Three Coulomb attractions of strengths 6, 1 and 4 between masses 2, 3 and 4

In the 3D continuum (ħ = 1), three particles with masses 2, 3 and 4 have
H = p₁²/4 + p₂²/6 + p₃²/8 − 6/r₁₂ − 1/r₁₃ − 4/r₂₃.
E is the bottom of the spectrum at zero total momentum.

Final and intermediate bounds are rounded outwards (lower ones down, upper ones up), with their coefficients rounded in the safe direction and the minima after the result to the nearest. Gaps come from the printed bounds.

1. Pairs. If the momentum k is conjugate to a separation r, then ak² − g/r is a hydrogen atom, so at least −g²/(4a). A sum of such terms is at least the sum of their minima. If each particle splits its kinetic energy equally among its pairs, they get a = 5/24, 3/16, 7/48, and E ≥ −(36/(5/24) + 1/(3/16) + 16/(7/48))/4 = −7556/105 ≥ −71.97.

2. Pairs at zero total momentum. Each of these momenta is conjugate to its pair's separation, and is squared using p₁ + p₂ + p₃ = 0:
k₁₂ = 0.7p₁ − 0.3p₂, k₁₂² = 0.7p₁² + 0.3p₂² − 0.21p₃²
k₁₃ = p₁/2 − p₃/2, k₁₃² = p₁²/2 − p₂²/4 + p₃²/2
k₂₃ = 0.3p₂ − 0.7p₃, k₂₃² = −0.21p₁² + 0.3p₂² + 0.7p₃²
The kinetic energy is at least 0.376k₁₂² + 0.0731k₁₃² + 0.239k₂₃², term by term:
p₁²: 0.7·0.376 + (1/2)·0.0731 − 0.21·0.239 ≤ 1/4
p₂²: 0.3·0.376 − (1/4)·0.0731 + 0.3·0.239 ≤ 1/6
p₃²: −0.21·0.376 + (1/2)·0.0731 + 0.7·0.239 ≤ 1/8
So E ≥ −(36/0.376 + 1/0.0731 + 16/0.239)/4 ≥ −44.10.

3. Local energy. The positive ψ = exp(−7.2r₁₂ − 4r₁₃/3 − 48r₂₃/7) cancels every 1/r, and by Barta's inequality E is at least the least value of
Hψ/ψ = −21.6 − 2/3 − 96/7 − 4.8·cos θ₁ − (576/35)·cos θ₂ − (16/7)·cos θ₃,
where θᵢ is the triangle's angle at i. With unit vectors eᵢ along the opposite sides, taken round the triangle, Σ wᵢ cos θᵢ = w₁w₂w₃(Σ 1/wᵢ² − |Σ eᵢ/wᵢ|²)/2. Here that vector's length is at least 7/16 − 35/576 − 5/24 ≥ 0, so the cosine terms are largest on a line with particle 3 in the middle, where they give 576/35 + 4.8 − 16/7 = 664/35. So E ≥ −54.96.

4. A trial state. Any state's mean energy bounds E from above. Put r₁₂ = x + y, r₁₃ = x + z, r₂₃ = y + z, with volume r₁₂r₁₃r₂₃ dx dy dz. For the weight exp(−αx − βy − γz), let Π = αβγ. In units of 1/Π³, the overlap (the integral of 1) is 2(α + β + γ)(αβ + αγ + βγ) − 4Π, and the integral of 1/r₁₂ is 2α²β² + (α + β + γ)Π. By parts, ψ = e^(−F) has ⟨p²⟩ = ⟨∇²F⟩/2. Take ψ = exp(−5r₁₂/2 − r₁₃ − 5r₂₃/2).
ψ² has (α, β, γ) = (7, 10, 7), Π = 490 and overlap 2·24·189 − 4·490 = 7112. 1/r₁₂ gives 2·70² + 11760 = 21560, 1/r₁₃ gives 2·49² + 11760 = 16562 and 1/r₂₃ gives 2·70² + 11760 = 21560.
Then p₁² gives (5/2)·21560 + 16562 = 70462, p₂² gives (5/2)·21560 + (5/2)·21560 = 107800 and p₃² gives 16562 + (5/2)·21560 = 70462. The kinetic energy is (1/4)·70462 + (1/6)·107800 + (1/8)·70462 = 532679/12 and the net attraction is 6·21560 + 16562 + 4·21560 = 232162.
Multiplying the exponents by λ gives ⟨H⟩ ≤ 6.2416λ² − 32.643λ. At λ ≈ 2.615, E ≤ −32.643²/(4·6.2416) ≤ −42.67.

Result: −44.10 ≤ E ≤ −42.67. Relative to the trial state's total binding, 42.67, the gaps are 68.7% (equal shares), 3.4% (tuned shares) and 28.8% (local energy). A large basis gives −42.87 (uncertified), 1.23 above the lower bound and 0.2 below the upper.

In the trial state at λ = 2.615, ⟨p₁²⟩ ≈ 67.750, ⟨p₂²⟩ ≈ 103.65 and ⟨p₃²⟩ ≈ 67.750. The pair terms of step 2 then average:
12: 0.376·64.293 − 6·7.9274 ≈ −23.39, against the minimum −23.94
13: 0.0731·41.838 − 6.0897 ≈ −3.03, against the minimum −3.42
23: 0.239·64.293 − 4·7.9274 ≈ −16.34, against the minimum −16.74

Second case. Three particles with masses 2, 3 and 4 have
H = p₁²/4 + p₂²/6 + p₃²/8 − 6/r₁₂ − 1/r₁₃ − 6/r₂₃.

1. Pairs. If each particle splits its kinetic energy equally among its pairs, they get a = 5/24, 3/16, 7/48, and E ≥ −(36/(5/24) + 1/(3/16) + 36/(7/48))/4 = −11156/105 ≥ −106.25.

2. Pairs at zero total momentum.
k₁₂ = 0.78p₁ − 0.22p₂, k₁₂² = 0.78p₁² + 0.22p₂² − 0.1716p₃²
k₁₃ = 2p₁/3 − p₃/3, k₁₃² = 2p₁²/3 − 2p₂²/9 + p₃²/3
k₂₃ = 0.4p₂ − 0.6p₃, k₂₃² = −0.24p₁² + 0.4p₂² + 0.6p₃²
The kinetic energy is at least 0.342k₁₂² + 0.0704k₁₃² + 0.267k₂₃², term by term:
p₁²: 0.78·0.342 + (2/3)·0.0704 − 0.24·0.267 ≤ 1/4
p₂²: 0.22·0.342 − (2/9)·0.0704 + 0.4·0.267 ≤ 1/6
p₃²: −0.1716·0.342 + (1/3)·0.0704 + 0.6·0.267 ≤ 1/8
So E ≥ −(36/0.342 + 1/0.0704 + 36/0.267)/4 ≥ −63.58.

3. Local energy. The positive ψ = exp(−7.2r₁₂ − 4r₁₃/3 − 72r₂₃/7) cancels every 1/r, and by Barta's inequality E is at least the least value of
Hψ/ψ = −21.6 − 2/3 − 216/7 − 4.8·cos θ₁ − (864/35)·cos θ₂ − (24/7)·cos θ₃,
where θᵢ is the triangle's angle at i. With unit vectors eᵢ along the opposite sides, taken round the triangle, Σ wᵢ cos θᵢ = w₁w₂w₃(Σ 1/wᵢ² − |Σ eᵢ/wᵢ|²)/2. Here that vector's length is at least 7/24 − 35/864 − 5/24 ≥ 0, so the cosine terms are largest on a line with particle 3 in the middle, where they give 864/35 + 4.8 − 24/7 = 912/35. So E ≥ −79.19.

4. A trial state. Take ψ = exp(−r₁₂ − r₁₃/2 − 3r₂₃/2).
ψ² has (α, β, γ) = (3, 5, 4), Π = 60 and overlap 2·12·47 − 4·60 = 888. 1/r₁₂ gives 2·15² + 720 = 1170, 1/r₁₃ gives 2·12² + 720 = 1008 and 1/r₂₃ gives 2·20² + 720 = 1520.
Then p₁² gives 1170 + (1/2)·1008 = 1674, p₂² gives 1170 + (3/2)·1520 = 3450 and p₃² gives (1/2)·1008 + (3/2)·1520 = 2784. The kinetic energy is (1/4)·1674 + (1/6)·3450 + (1/8)·2784 = 2683/2 and the net attraction is 6·1170 + 1008 + 6·1520 = 17148.
Multiplying the exponents by λ gives ⟨H⟩ ≤ 1.5107λ² − 19.310λ. At λ ≈ 6.391, E ≤ −19.310²/(4·1.5107) ≤ −61.70.

Result: −63.58 ≤ E ≤ −61.70. Relative to the trial state's total binding, 61.70, the gaps are 72.2% (equal shares), 3.0% (tuned shares) and 28.3% (local energy). A large basis gives −61.99 (uncertified).

In the trial state at λ = 6.391, ⟨p₁²⟩ ≈ 76.998, ⟨p₂²⟩ ≈ 158.69 and ⟨p₃²⟩ ≈ 128.05. The pair terms of step 2 then average:
12: 0.342·72.997 − 6·8.4206 ≈ −25.56, against the minimum −26.32
13: 0.0704·58.751 − 7.2546 ≈ −3.12, against the minimum −3.55
23: 0.267·121.83 − 6·10.940 ≈ −33.11, against the minimum −33.71

Third case. Three particles with masses 2, 3 and 4 have
H = p₁²/4 + p₂²/6 + p₃²/8 − 6/r₁₂ − 3/r₁₃ − 1/r₂₃.

1. Pairs. If each particle splits its kinetic energy equally among its pairs, they get a = 5/24, 3/16, 7/48, and E ≥ −(36/(5/24) + 9/(3/16) + 1/(7/48))/4 = −1992/35 ≥ −56.92.

2. Pairs at zero total momentum.
k₁₂ = p₁/2 − p₂/2, k₁₂² = p₁²/2 + p₂²/2 − p₃²/4
k₁₃ = 0.3p₁ − 0.7p₃, k₁₃² = 0.3p₁² − 0.21p₂² + 0.7p₃²
k₂₃ = p₂/3 − 2p₃/3, k₂₃² = −2p₁²/9 + p₂²/3 + 2p₃²/3
The kinetic energy is at least 0.386k₁₂² + 0.245k₁₃² + 0.075k₂₃², term by term:
p₁²: (1/2)·0.386 + 0.3·0.245 − (2/9)·0.075 ≤ 1/4
p₂²: (1/2)·0.386 − 0.21·0.245 + (1/3)·0.075 ≤ 1/6
p₃²: −(1/4)·0.386 + 0.7·0.245 + (2/3)·0.075 = 1/8
So E ≥ −(36/0.386 + 9/0.245 + 1/0.075)/4 ≥ −35.84.

3. Local energy. The positive ψ = exp(−7.2r₁₂ − 4r₁₃ − 12r₂₃/7) cancels every 1/r, and by Barta's inequality E is at least the least value of
Hψ/ψ = −21.6 − 6 − 6/7 − 14.4·cos θ₁ − (144/35)·cos θ₂ − (12/7)·cos θ₃,
where θᵢ is the triangle's angle at i. With unit vectors eᵢ along the opposite sides, taken round the triangle, Σ wᵢ cos θᵢ = w₁w₂w₃(Σ 1/wᵢ² − |Σ eᵢ/wᵢ|²)/2. Here that vector's length is at least 7/12 − 5/72 − 35/144 ≥ 0, so the cosine terms are largest on a line with particle 3 in the middle, where they give 14.4 + 144/35 − 12/7 = 16.8. So E ≥ −45.26.

4. A trial state. Take ψ = exp(−9r₁₂/2 − 5r₁₃/2 − 5r₂₃/2).
ψ² has (α, β, γ) = (14, 14, 10), Π = 1960 and overlap 2·38·476 − 4·1960 = 28336. 1/r₁₂ gives 2·196² + 74480 = 151312, 1/r₁₃ gives 2·140² + 74480 = 113680 and 1/r₂₃ gives 2·140² + 74480 = 113680.
Then p₁² gives (9/2)·151312 + (5/2)·113680 = 965104, p₂² gives (9/2)·151312 + (5/2)·113680 = 965104 and p₃² gives (5/2)·113680 + (5/2)·113680 = 568400. The kinetic energy is (1/4)·965104 + (1/6)·965104 + (1/8)·568400 = 1419530/3 and the net attraction is 6·151312 + 3·113680 + 113680 = 1362592.
Multiplying the exponents by λ gives ⟨H⟩ ≤ 16.699λ² − 48.086λ. At λ ≈ 1.440, E ≤ −48.086²/(4·16.699) ≤ −34.61.

Result: −35.84 ≤ E ≤ −34.61. Relative to the trial state's total binding, 34.61, the gaps are 64.5% (equal shares), 3.6% (tuned shares) and 30.8% (local energy). A large basis gives −34.79 (uncertified).

In the trial state at λ = 1.440, ⟨p₁²⟩ ≈ 70.625, ⟨p₂²⟩ ≈ 70.625 and ⟨p₃²⟩ ≈ 41.595. The pair terms of step 2 then average:
12: 0.386·60.226 − 6·7.6895 ≈ −22.89, against the minimum −23.32
13: 0.245·35.473 − 3·5.7771 ≈ −8.64, against the minimum −9.18
23: 0.075·35.577 − 5.7771 ≈ −3.11, against the minimum −3.33